Sobolev-type inequalities for a Coulomb-plus-quadratic potential in five dimensions

(a) A particle in five dimensions has H = −∇² + V with V = r²/4 − 2/r (ħ²/2m = 1). E₀ is its lowest energy. Bound E₀ from below by integrals over the classically allowed region.
(b) As in (a), with V = r² − 2/r.
(c) As in (a), with V = 9r² − 2/r.

Bounds are rounded outwards (lower ones down, upper ones up), and integrals are rounded up. Gaps and percentages come from the rounded numbers as printed.

(a) The ground state has no node, so work among radial states. Here ∇²ψ = ψ″ + 4ψ′/r, with weight r⁴.

On the line, a well −v binds with energy at most κ², where κ^(2p − 1) = Cₚ∫vᵖ, C₁ = 1/2, C₂ = 3/16 and C₃ = 5/36 (Keller's sharp form of Sobolev's inequality). In the variable ln r, H ≥ μ says that the well r²(μ − V) binds with κ ≤ 3/2. V increases, so for μ = V(R) it is enough that Cₚ∫r^(2p − 1)(μ − V)ᵖ dr over (0, R) is at most (3/2)^(2p − 1).

With r = Rs, μ − V = a(1 − s²) + b(1/s − 1), where a = R²/4 and b = 2/R. Let Iₚ = ∫r^(2p − 1)(μ − V)ᵖ over (0, R).

I₁ = R²(a/4 + b/2) = R⁴/16 + R. At R = 1.9, with each term rounded up, that is at most 0.815 + 1.9 = 2.715, within the allowed 3, so E₀ ≥ (1/4)·1.9² − 2/1.9 = −1141/7600 > −0.151.

I₂ = R⁴(a²/24 + ab/10 + b²/12) = R⁸/384 + R⁵/20 + R²/3. At R = 2.72, with each term rounded up, that is at most 7.81 + 7.45 + 2.47 = 17.73, within the allowed 18, so E₀ ≥ (1/4)·2.72² − 2/2.72 = 23679/21250 > 1.114.

I₃ = R⁶(a³/120 + 11a²b/420 + 9ab²/280 + b³/60) = R¹²/7680 + 11R⁹/3360 + 9R⁶/280 + 2R³/15. At R = 2.65, with each term rounded up, that is at most 15.62 + 21.1 + 11.14 + 2.49 = 50.35, within the allowed 2187/40, so E₀ ≥ (1/4)·2.65² − 2/2.65 = 84877/84800 > 1.000.

Upper bound. The mean energy of any trial state is at least E₀. The state ψ = e^(−a²r²/2) has ⟨rⁿ⁺²⟩/⟨rⁿ⟩ = (n + 5)/(2a²) and ⟨r⟩ = 8/(3√π·a), and kinetic energy 5a²/2. So ⟨H⟩ = 5a²/2 + 5/(8a²) − 8a/(3√π), which has a minimum near a = 0.796, and a = 4/5 gives E₀ ≤ 8/5 + 125/128 − 32/(15√π) < 1.373.

So 1.114 ≤ E₀ ≤ 1.373, a gap of 16% of the kinetic energy (1.60). Numerically (uncertified) E₀ ≈ 1.3559. On the same scale the lower bounds −0.151, 1.114 and 1.000 miss it by 94%, 15% and 22%, and the upper by 1.1%.

(b) With r = Rs, μ − V = a(1 − s²) + b(1/s − 1), where a = R² and b = 2/R.

I₁ = R²(a/4 + b/2) = R⁴/4 + R. At R = 1.5, with each term rounded up, that is at most 1.266 + 1.5 = 2.766, within the allowed 3, so E₀ ≥ 1.5² − 2/1.5 = 11/12 > 0.916.

I₂ = R⁴(a²/24 + ab/10 + b²/12) = R⁸/24 + R⁵/5 + R²/3. At R = 1.99, with each term rounded up, that is at most 10.25 + 6.25 + 1.33 = 17.83, within the allowed 18, so E₀ ≥ 1.99² − 2/1.99 > 2.955.

I₃ = R⁶(a³/120 + 11a²b/420 + 9ab²/280 + b³/60) = R¹²/120 + 11R⁹/210 + 9R⁶/70 + 2R³/15. At R = 1.94, with each term rounded up, that is at most 23.69 + 20.39 + 6.86 + 0.98 = 51.92, within the allowed 2187/40, so E₀ ≥ 1.94² − 2/1.94 > 2.732.

Upper bound. The state ψ = e^(−a²r²/2) has ⟨rⁿ⁺²⟩/⟨rⁿ⟩ = (n + 5)/(2a²) and ⟨r⟩ = 8/(3√π·a), and kinetic energy 5a²/2. So ⟨H⟩ = 5a²/2 + 5/(2a²) − 8a/(3√π), which has a minimum near a = 1.08, and a = 11/10 gives E₀ ≤ 121/40 + 250/121 − 44/(15√π) < 3.437.

So 2.955 ≤ E₀ ≤ 3.437, a gap of 16% of the kinetic energy (2.96). Numerically (uncertified) E₀ ≈ 3.4180. On the same scale the lower bounds 0.916, 2.955 and 2.732 miss it by 85%, 16% and 23%, and the upper by 0.64%.

(c) With r = Rs, μ − V = a(1 − s²) + b(1/s − 1), where a = 9R² and b = 2/R.

I₁ = R²(a/4 + b/2) = 9R⁴/4 + R. At R = 0.95, with each term rounded up, that is at most 1.833 + 0.95 = 2.783, within the allowed 3, so E₀ ≥ 9·0.95² − 2/0.95 = 45731/7600 > 6.017.

I₂ = R⁴(a²/24 + ab/10 + b²/12) = 27R⁸/8 + 9R⁵/5 + R²/3. At R = 1.18, with each term rounded up, that is at most 12.69 + 4.12 + 0.47 = 17.28, within the allowed 18, so E₀ ≥ 9·1.18² − 2/1.18 > 10.836.

I₃ = R⁶(a³/120 + 11a²b/420 + 9ab²/280 + b³/60) = 243R¹²/40 + 297R⁹/70 + 81R⁶/70 + 2R³/15. At R = 1.15, with each term rounded up, that is at most 32.51 + 14.93 + 2.68 + 0.21 = 50.33, within the allowed 2187/40, so E₀ ≥ 9·1.15² − 2/1.15 = 93503/9200 > 10.163.

Upper bound. The state ψ = e^(−a²r²/2) has ⟨rⁿ⁺²⟩/⟨rⁿ⟩ = (n + 5)/(2a²) and ⟨r⟩ = 8/(3√π·a), and kinetic energy 5a²/2. So ⟨H⟩ = 5a²/2 + 45/(2a²) − 8a/(3√π), which has a minimum near a = 1.81, and a = 9/5 gives E₀ ≤ 81/10 + 125/18 − 24/(5√π) < 12.337.

So 10.836 ≤ E₀ ≤ 12.337, a gap of 18% of the kinetic energy (8.23). Numerically (uncertified) E₀ ≈ 12.3194. On the same scale the lower bounds 6.017, 10.836 and 10.163 miss it by 77%, 18% and 26%, and the upper by 0.21%.